Onsager's bound for 5 ions in a round harmonic trap

5 classical point ions move in three dimensions: 3 of kind A (charge q = 3, stiffness s = 1) and 2 of kind B (charge q = 1, stiffness s = 4). A pair at distance r has the energy qq′/r, and the trap gives each particle qsρ²/2, where ρ is its distance from the centre. Enclose the lowest energy E₀.

Bounds are rounded outwards (lower ones down, upper ones up). Percentage gaps come from the printed bounds.

Onsager's idea is to smear each charge over a ball of radius a. By Newton's theorem that can only lower the repulsions, and it adds the self-energy 3q²/(5a). The result is a charged fluid, whose energy is convex in its density, so it can't lie below the fluid's equilibrium.

The fluid. A layer that encloses the charge y balances at ρ³ = y/s, and adds (3/2)(sy²)^(1/3) per unit charge, whose integral is 0.9(sy⁵)^(1/3). Stiffer kinds lie inside, with empty gaps between them.
kind | y | ρ | energy
B | 0 to 2 | 0 to 0.794 | 4.536
A | 2 to 11 | 1.26 to 2.224 | 46.109
The total is 50.645.

Smearing also raises a particle's trap energy by (3/10)qsa². The two costs are least at a³ = q/s, when the ball has the fluid's density, and then total 0.9q²/a. The table uses the unrounded a.
kind | a | cost each | cost in all
A | 1.4422 | 5.61623 | 16.849
B | 0.63 | 1.42866 | 2.857
Subtracting 19.706 gives E₀ ≥ 30.93.

The best of 300 numerical descents gives 30.93 ≤ E₀ ≤ 33.90. Its particles lie at these ρ:
kind | fluid | crystal | 2a | median distance to the nearest particle of any kind
A | 1.26–2.22 | 3 at 1.51 | 2.88 | 1.59
B | 0.00–0.79 | 2 at 0.52 | 1.26 | 1.04

Overlapping balls account for 3.7% of the gap (uncertified, from unrounded values): 3 AA pairs within 2.88, the closest at 2.61 (0.1%); 6 AB pairs within 2.07, the closest at 1.59 (3.5%) and 1 BB pair within 1.26, the closest at 1.04 (0.1%). The rest is the smeared crystal's energy above the fluid's. Relative to the correlation energy, 16.75, by which the crystal undercuts the 50.645 of the fluid, the gap is 18%. Other shapes, each at its best size, do no better:
smearing | lower bound | gap
hollow spheres | 29.95 | 24%
Gaussian clouds | 30.27 | 22%
balls of one radius, 1.195 | 28.80 | 30%

By the virial theorem the trap holds a third of E₀, so in any ground state its energy is between 10.31 and 11.30.